Exactly solvable pieces for the spin-1 Heisenberg model on a modulated square lattice, J = (1/3, 1, 1/2, −1)

Spins 1 sit on an infinite square lattice with a periodic pattern of couplings. Its 2D cell has two sites (A, B), and A(1,0) is A shifted by (1,0) cells. Each cell's four bonds form four symmetry classes:
class 1, J₁ = 1/3: A–A(1,0) (making chains)
class 2, J₂ = 1: A–B(0,−1) (making dimers)
class 3, J₃ = 1/2: B–B(1,0) (making chains)
class 4, J₄ = −1: A–B (making dimers)
H = Σ J Sᵢ·Sⱼ counts each bond once, with ħ = 1. Bound the ground-state energy per site, e.

Decimal bounds are rounded outwards (lower ones down, upper ones up). Gaps and percentages come from the printed numbers.

Let cₖ be the mean of ⟨S·S⟩ over class k. The classes have 1/2, 1/2, 1/2 and 1/2 bonds per site, so e = (1/6)c₁ + (1/2)c₂ + (1/4)c₃ − (1/2)c₄. An operator inequality on a small piece, averaged over its symmetry copies, constrains c₁, c₂, c₃ and c₄ in any state. Minimizing e under such constraints gives a lower bound. A piece's sites are numbered as listed, and a sum of spins shares its letter with its quantum number.

Single bonds allow −2 ≤ c₁, c₂, c₃, c₄ ≤ 1, so e ≥ −7/3, with the optimum c = (−2, −2, −2, 1).

Stars.
(a) On the two-arm star {A, A(1,0), B(0,−1)}, K = S₂+S₃ and T = S₁+K give S₁·K = (1/2)T(T+1) − (1/2)K(K+1) − 1, with minimum −3 at (K, T) = (2, 1) (next −2 at (1, 0), then −1 at (1, 1) and (2, 2)). Its bonds 1–2 (class 1) and 1–3 (class 2) give c₁ + c₂ ≥ −3, which the last optimum's −4 violates.
(b) The two-arm star {B, A(0,1), B(1,0)} has the levels of (a). Its bonds 1–2 (class 2) and 1–3 (class 3) give c₂ + c₃ ≥ −3, which the last optimum's −4 violates.
By c₂ ≥ −2, c₄ ≤ 1, (a) and (b), e = (1/12)c₂ + (1/2)(−c₄) + (1/6)(c₁ + c₂) + (1/4)(c₂ + c₃) ≥ −1/6 − 1/2 − 1/2 − 3/4 = −23/12, now at c = (−1, −2, −1, 1).

Complete multipartite pieces.
(c) On the square {A, B(1,−1), A(1,0), B(0,−1)} (opposite corners first), K = S₁+S₂, L = S₃+S₄ and T = K+L give K·L = (1/2)T(T+1) − (1/2)L(L+1) − (1/2)K(K+1), with minimum −6 at (K, L, T) = (2, 2, 0) (next −5 at (2, 2, 1)). Its bonds 1–3 (class 1), 1–4, 2–3 (class 2) and 2–4 (class 3) give c₁ + 2c₂ + c₃ ≥ −6, which the last optimum's −6 just meets.
They gain nothing, as c = (−1, −2, −1, 1) still satisfies both inequalities kept for these pieces. The other is c₁ + c₃ + 2c₄ ≥ −6, from equal weights on the square {A, B(1,0), B, A(1,0)} (opposite corners first).

Trial states give upper bounds.
Put the whole cell up, reversing with each step along the first or second axis. Then 1 of 1, 1 of 1, 1 of 1 and 0 of 1 bonds are antiparallel, so c = (−1, −1, −1, 1) and e ≤ −17/12 < −1.4166.
On each antiparallel bond, with i up and j down, now apply exp(−2iθ SˣᵢSʸⱼ), and write s = sin θ, u = cos θ. These gates commute, and a partner of spin S shortens a site's mean spin by u^(2S). Summing 2S over a site's partners gives m = 6. With g = uᵐ⁻¹, a gated bond's ⟨S·S⟩ is multiplied by gᵢgⱼ + s(gᵢ + gⱼ), and any other's by u^(2S) for each partner that its ends don't share:
  c₁ = −u¹⁰ − 2su⁵
  c₂ = −u¹⁰ − 2su⁵
  c₃ = −u¹⁰ − 2su⁵
  c₄ = u¹²
At s = 0.12, c ≈ (−1.1615, −1.1615, −1.1615, 0.9167) and e ≤ −1.5230.

Each row keeps the pieces above it, except in the last column. Gaps run from the exact fractions above to the −1.5230 of the gated state, relative to its magnitude.
pieces added | inequalities kept for these pieces (the strongest for each left side) | e ≥ | gap | e ≥ from these and single bonds
single bonds | 8 | −2.3334 | 53% | −2.3334
stars | 15 | −1.9167 | 26% | −1.9167
complete multipartite pieces | 2 | −1.9167 | 26% | −2.0000
The last column also rests on:
  for complete multipartite pieces, e = (1/6)c₂ + (1/12)c₃ + (1/2)(−c₄) + (1/6)(c₁ + 2c₂ + c₃) ≥ −1/3 − 1/6 − 1/2 − 1 = −2
Of the inequalities kept in all rows together, 13 aren't printed above, as no bound in the table needs them.

So −1.9167 ≤ e ≤ −1.5230. The gated state leaves slack 0.8385 in c₂ ≥ −2, 0.0833 in c₄ ≤ 1, 0.6770 in (a) and 0.6770 in (b). Multiplied by 1/12, 1/2, 1/6 and 1/4, that is 17.7%, 10.6%, 28.7% and 43.0% of the gap of 0.3937. With e ≤ −1.5230, single bonds and the lettered inequalities force c₂ ≤ −0.379; c₃ ≤ 0.575; c₄ ≥ 0.212.